Testing nine moments of two boson modes

The a are boson annihilation operators. Does any state have these means?
  (a) ⟨a₂²⟩ = −0.4, ⟨a₂⁴⟩ = 0.1, ⟨a₁a₂³⟩ = −0.1, ⟨a₂†a₂⟩ = 0.6, ⟨a₂†a₂³⟩ = 0, ⟨a₂†²a₂²⟩ = 0.3, ⟨a₂†a₁a₂²⟩ = 0.3, ⟨a₂†²a₁a₂⟩ = −0.1, ⟨a₁†a₂†a₁a₂⟩ = 0.1
  (b) ⟨a₂²⟩ = 0, ⟨a₂⁴⟩ = 0.5, ⟨a₁a₂³⟩ = −1.1, ⟨a₂†a₂⟩ = 1.35, ⟨a₂†a₂³⟩ = 0.1, ⟨a₂†²a₂²⟩ = 0.7, ⟨a₂†a₁a₂²⟩ = 0.7, ⟨a₂†²a₁a₂⟩ = −0.4, ⟨a₁†a₂†a₁a₂⟩ = 0.55
  (c) ⟨a₂²⟩ = 0.2, ⟨a₂⁴⟩ = 0, ⟨a₁a₂³⟩ = 0, ⟨a₂†a₂⟩ = 0.55, ⟨a₂†a₂³⟩ = 0, ⟨a₂†²a₂²⟩ = 0.2, ⟨a₂†a₁a₂²⟩ = −0.4, ⟨a₂†²a₁a₂⟩ = −0.2, ⟨a₁†a₂†a₁a₂⟩ = 0.35
  (d) ⟨a₂²⟩ = 0.1, ⟨a₂⁴⟩ = 0.2, ⟨a₁a₂³⟩ = −0.2, ⟨a₂†a₂⟩ = 0.9, ⟨a₂†a₂³⟩ = 0, ⟨a₂†²a₂²⟩ = 0.7, ⟨a₂†a₁a₂²⟩ = 0.2, ⟨a₂†²a₁a₂⟩ = 0.3, ⟨a₁†a₂†a₁a₂⟩ = 0.15

(a) For A = x₁·a₁a₂ + x₂·a₂†² + x₃·a₂†a₂ + x₄·a₂² with real x, every state has ⟨A†A⟩ = xᵀMx ≥ 0. Here Mᵢⱼ is the real part of ⟨Oᵢ†Oⱼ⟩, for the operators O in A. The given means are real, so the adjoint of each operator has the same mean:
  M₁₁ = ⟨a₁†a₂†a₁a₂⟩; M₁₂ = ⟨a₁a₂³⟩; M₁₃ = ⟨a₂†a₁a₂²⟩; M₁₄ = ⟨a₂†²a₁a₂⟩
  M₂₂ = 2 + 4⟨a₂†a₂⟩ + ⟨a₂†²a₂²⟩; M₂₃ = 2⟨a₂²⟩ + ⟨a₂†a₂³⟩; M₂₄ = ⟨a₂⁴⟩
  M₃₃ = ⟨a₂†a₂⟩ + ⟨a₂†²a₂²⟩; M₃₄ = ⟨a₂†a₂³⟩
  M₄₄ = ⟨a₂†²a₂²⟩
With the given numbers, M = [[0.1, −0.1, 0.3, −0.1], [−0.1, 4.7, −0.8, 0.1], [0.3, −0.8, 0.9, 0], [−0.1, 0.1, 0, 0.3]]. No principal 2 × 2 minor is negative. Completing squares,
  10xᵀMx = (1/3)(−x₁ + x₂ + 3x₄)² + (1/6)(2x₁ − 2x₂ + 9x₃)² + (1/46)(46x₂ − 5x₃)² − (116/23)x₃².

The squared forms are independent, so a negative coefficient makes xᵀMx negative for some x, and no state has these means. For example, A = 3a₁a₂ + a₂² − a₂†a₂ demands ⟨a₂†a₂⟩ − 6⟨a₂†a₁a₂²⟩ + 6⟨a₂†²a₁a₂⟩ + 9⟨a₁†a₂†a₁a₂⟩ − 2⟨a₂†a₂³⟩ + 2⟨a₂†²a₂²⟩ ≥ 0, but 0.6 − 6·0.3 + 6·(−0.1) + 9·0.1 + 2·0.3 = −0.3.

(b) With the given numbers, M = [[0.55, −1.1, 0.7, −0.4], [−1.1, 8.1, 0.1, 0.5], [0.7, 0.1, 2.05, 0.1], [−0.4, 0.5, 0.1, 0.7]]. Completing squares,
  20xᵀMx = (2/7)(−4x₁ + 5x₂ + x₃ + 7x₄)² + (1/315)(45x₁ − 114x₂ + 106x₃)² + (8/3195)(213x₂ + 73x₃)² − (5303/639)x₃².

No state has these means: A = 6a₁a₂ + 3a₂² − 2a₂†a₂ + a₂†² demands 2 − 8⟨a₂²⟩ + 8⟨a₂†a₂⟩ + 12⟨a₁a₂³⟩ − 24⟨a₂†a₁a₂²⟩ + 36⟨a₂†²a₁a₂⟩ + 36⟨a₁†a₂†a₁a₂⟩ + 6⟨a₂⁴⟩ − 16⟨a₂†a₂³⟩ + 14⟨a₂†²a₂²⟩ ≥ 0, but 2 + 8·1.35 + 12·(−1.1) − 24·0.7 + 36·(−0.4) + 36·0.55 + 6·0.5 − 16·0.1 + 14·0.7 = −0.6.

(c) With the given numbers, M = [[0.35, 0, −0.4, −0.2], [0, 4.4, 0.4, 0], [−0.4, 0.4, 0.75, 0], [−0.2, 0, 0, 0.2]]. Completing squares,
  20xᵀMx = 4(−x₁ + x₄)² + (1/3)(3x₁ − 8x₃)² + (8/11)(11x₂ + x₃)² − (233/33)x₃².

No state has these means: A = 2a₁a₂ + a₂² + a₂†a₂ demands ⟨a₂†a₂⟩ + 4⟨a₂†a₁a₂²⟩ + 4⟨a₂†²a₁a₂⟩ + 4⟨a₁†a₂†a₁a₂⟩ + 2⟨a₂†a₂³⟩ + 2⟨a₂†²a₂²⟩ ≥ 0, but 0.55 + 4·(−0.4) + 4·(−0.2) + 4·0.35 + 2·0.2 = −0.05.

(d) With the given numbers, M = [[0.15, −0.2, 0.2, 0.3], [−0.2, 6.3, 0.2, 0.2], [0.2, 0.2, 1.6, 0], [0.3, 0.2, 0, 0.7]]. Completing squares,
  20xᵀMx = (2/7)(3x₁ + 2x₂ + 7x₄)² + (1/21)(3x₁ − 40x₂ + 28x₃)² + (2/219)(73x₂ + 86x₃)² − (5320/73)x₃².

No state has these means: A = 7a₁a₂ − 3a₂² − a₂†a₂ demands ⟨a₂†a₂⟩ − 14⟨a₂†a₁a₂²⟩ − 42⟨a₂†²a₁a₂⟩ + 49⟨a₁†a₂†a₁a₂⟩ + 6⟨a₂†a₂³⟩ + 10⟨a₂†²a₂²⟩ ≥ 0, but 0.9 − 14·0.2 − 42·0.3 + 49·0.15 + 10·0.7 = −0.15.